TM gap above band 1 of a centred rectangular photonic crystal of square rods, with plane group cm

Light in the plane of an infinite crystal obeys −∇²E = (2πν)² εE, for the field perpendicular to the plane, where ν is 1 over the vacuum wavelength. The cell is spanned by perpendicular vectors of lengths 1 and 1.5, with the extra translation (1/2, 1/2). With centres in fractional coordinates, ε = 4 in a square of side 0.24 (parallel to the axes) centred at (0, 0); ε = 4 in squares of side 0.12 (parallel to the axes) centred at (0.2, 0.8) and (0.3, 0.3); and ε = 1 elsewhere. Bound max ν₁(k) and min ν₂(k) over the Brillouin zone.

Bounds, including that on |k|, are rounded outwards (lower ones down, upper ones up). So are the percentages that bound gap/midgap, which come from the printed bounds on ν.

Wave vectors are listed in the reciprocal basis, so exp(2πi G·r) is periodic for integers G = (h, j) with h + j even, and |G|² = h² + (4/9)j². The squares fill f = 2×0.24²/1.5 ≈ 0.07680 and 4×0.12²/1.5 ≈ 0.03840 of the cell. So ε has mean 1.346 and Fourier coefficients 3 × Σ f F S, where F is the product of sin x/x at x = π × side × each Cartesian component of G, and S is the mean of exp(−2πi G·r) over the centres. These are the first few, with each entry calculated from unrounded values:

G | G² | F | S | coefficient
(1, 1) | 13/9 | 0.870, 0.966 | 1, 0.095 + 0.294i | 0.211 + 0.033i
(0, 2) | 16/9 | 0.840, 0.958 | 1, −0.809 + 0.588i | 0.104 + 0.065i
(2, 0) | 4 | 0.662, 0.908 | 1, −0.809 | 0.068
(1, 3) | 5 | 0.601, 0.887 | 1, −0.25 − 0.182i | 0.113 − 0.019i
(2, 2) | 52/9 | 0.556, 0.870 | 1, 0.655 − 0.476i | 0.194 − 0.048i
(0, 4) | 64/9 | 0.450, 0.840 | 1, 0.309 − 0.951i | 0.134 − 0.092i
(3, 1) | 85/9 | 0.326, 0.792 | 1, −0.25 − 0.769i | 0.052 − 0.070i

Write [g] for a function's matrix in the kept plane waves. Ritz's method, with [ε], gives upper bounds. By Cauchy–Schwarz, multiplication by a positive g is at least the operator that is [1/g]⁻¹ on those waves and 0 on the rest. Apply that to g = c − ε, with a constant c > 4. The omitted waves then decouple and see ε = c. So replacing [ε] by c − [1/g]⁻¹ gives lower bounds, so long as each omitted wave has |k + G|² ≥ cν².

For example, at k = (1/2, 1/2) keep the two waves with |k + G|² = 13/36, the next having 1.25. The better standing wave puts 0.1152 + 0.0712 of its square in the squares, so ν₁² ≤ (13/36)/(0.1864×4 + 0.8136×1), or ν₁ ≤ 0.482. For ν = 0.428, c ≈ 6.824, and the replacement's larger eigenvalue is c − 1/(0.1864×0.35411 + 0.8136×0.17170) ≈ 1.963, at most |k|²/ν² ≈ 1.971. So ν₁ ≥ 0.428 there.

Symmetry and time reversal leave 1/4 of the zone, a quadrilateral with corners Γ = (0, 0), (0, 1), (13/18, 0) and (5/18, 1). There |k| ≤ 0.723, so c = (least omitted |G| − 0.723)²/0.91², rounded down, serves up to ν = 0.91. Where a coarse search puts the edges:

waves | next G² | c | ν₁ at (5/24, 1) | ν₂ at (1/2, 1/2) | time
17 | 64/9 | 4.56 | [0.468, 0.539] | [0.503, 0.562] | 7 ms
43 | 20 | 16.9 | [0.5309, 0.5357] | [0.5571, 0.5609] | 12 ms
133 | 541/9 | 59.6 | [0.53473, 0.53537] | [0.56007, 0.56051] | 81 ms
347 | 149 | 159 | [0.53518, 0.53533] | [0.56036, 0.56048] | 0.9 s

With 347 waves, the symmetry points and corners have:

k | vacuum ν² | ν₁ | ν₂
Γ | 0, 13/9 (×4) | [0.000, 0.001] | [0.849, 0.851]
(1/2, 1/2) | 13/36 (×2) | [0.469, 0.470] | [0.560, 0.561]
(0, 1) | 4/9 (×2) | [0.523, 0.524] | [0.595, 0.596]
(13/18, 0) | 0.52 (×3) | [0.534, 0.535] | [0.643, 0.644]

The quadratic form is convex in k. So on a triangle, the top Ritz value in the centre's lowest state is greatest at a corner, and bounds ν₁ from above. Five triangles give ν₁ ≤ 0.6052:

corners | its ν there
Γ, (0, 1), (5/18, 1) | 0.0887, 0.5597, 0.6052
Γ, (13/36, 0), (1/2, 1/2) | 0.0347, 0.3088, 0.5120
Γ, (1/2, 1/2), (5/36, 1/2) | 0.0340, 0.5121, 0.3088
(5/36, 1/2), (1/2, 1/2), (5/18, 1) | 0.3335, 0.4928, 0.5872
(13/36, 0), (13/18, 0), (1/2, 1/2) | 0.3334, 0.5845, 0.4930

For ν₂, take the lower-bound form, replace it by its tangent in k at the centre, and add a large penalty, of rank one, on its own lowest state there. The least eigenvalue is then at most ν₂², and concave in k, so it's least at a corner. Five triangles give ν₂ ≥ 0.4867:

corners | its ν there
Γ, (0, 1), (5/18, 1) | 0.7795, 0.5310, 0.5435
Γ, (13/36, 0), (1/4, 1/4) | 0.8367, 0.7330, 0.7408
Γ, (1/2, 1/2), (5/18, 1) | 0.7903, 0.4867, 0.5256
(1/4, 1/4), (13/36, 0), (1/2, 1/2) | 0.7401, 0.7329, 0.4966
(13/36, 0), (13/18, 0), (1/2, 1/2) | 0.7168, 0.6053, 0.5024

Now bisect the worst cell repeatedly, each half keeping its parent's bound if that is better.

triangles | max ν₁ ≤ | min ν₂ ≥ | gap/midgap ≥ | time
2 + 2 | 0.6085 | 0.4655 | not proved | 0.7 s
5 + 5 | 0.6052 | 0.4867 | not proved | 1.9 s
20 + 20 | 0.5556 | 0.5389 | not proved | 8.7 s
80 + 80 | 0.5366 | 0.5597 | 4.2% | 33 s
240 + 240 | 0.5365 | 0.5603 | 4.3% | 89 s

So 0.5365 < ν < 0.5603 has no TM mode. Conversely ν₁ ≥ 0.5363 at about (0.243, 1.000) and ν₂ ≤ 0.56048 at (1/2, 1/2), which encloses both edges and limits the ratio to 4.5%. Before rounding, the cutoff's uncertainty in those two levels makes up nearly all of the enclosures' combined width. Those two Ritz states hold 64% and 19% of their electric energy where ε = 4.

TE modes fill this gap: band 1 runs from 0 at Γ to above 0.652 at (13/18, 0).

With 149 waves and other sizes:

side | max ν₁ | min ν₂
0.21, 0.09 | [0.565, 0.567] | [0.575, 0.578]
0.23, 0.11 | [0.545, 0.547] | [0.563, 0.567]
0.25, 0.13 | [0.526, 0.528] | [0.551, 0.554]
0.27, 0.15 | [0.507, 0.510] | [0.537, 0.540]

Raising ε anywhere lowers every frequency, so 0.547 < ν < 0.551 stays free of TM modes even if each side errs independently by up to 0.01.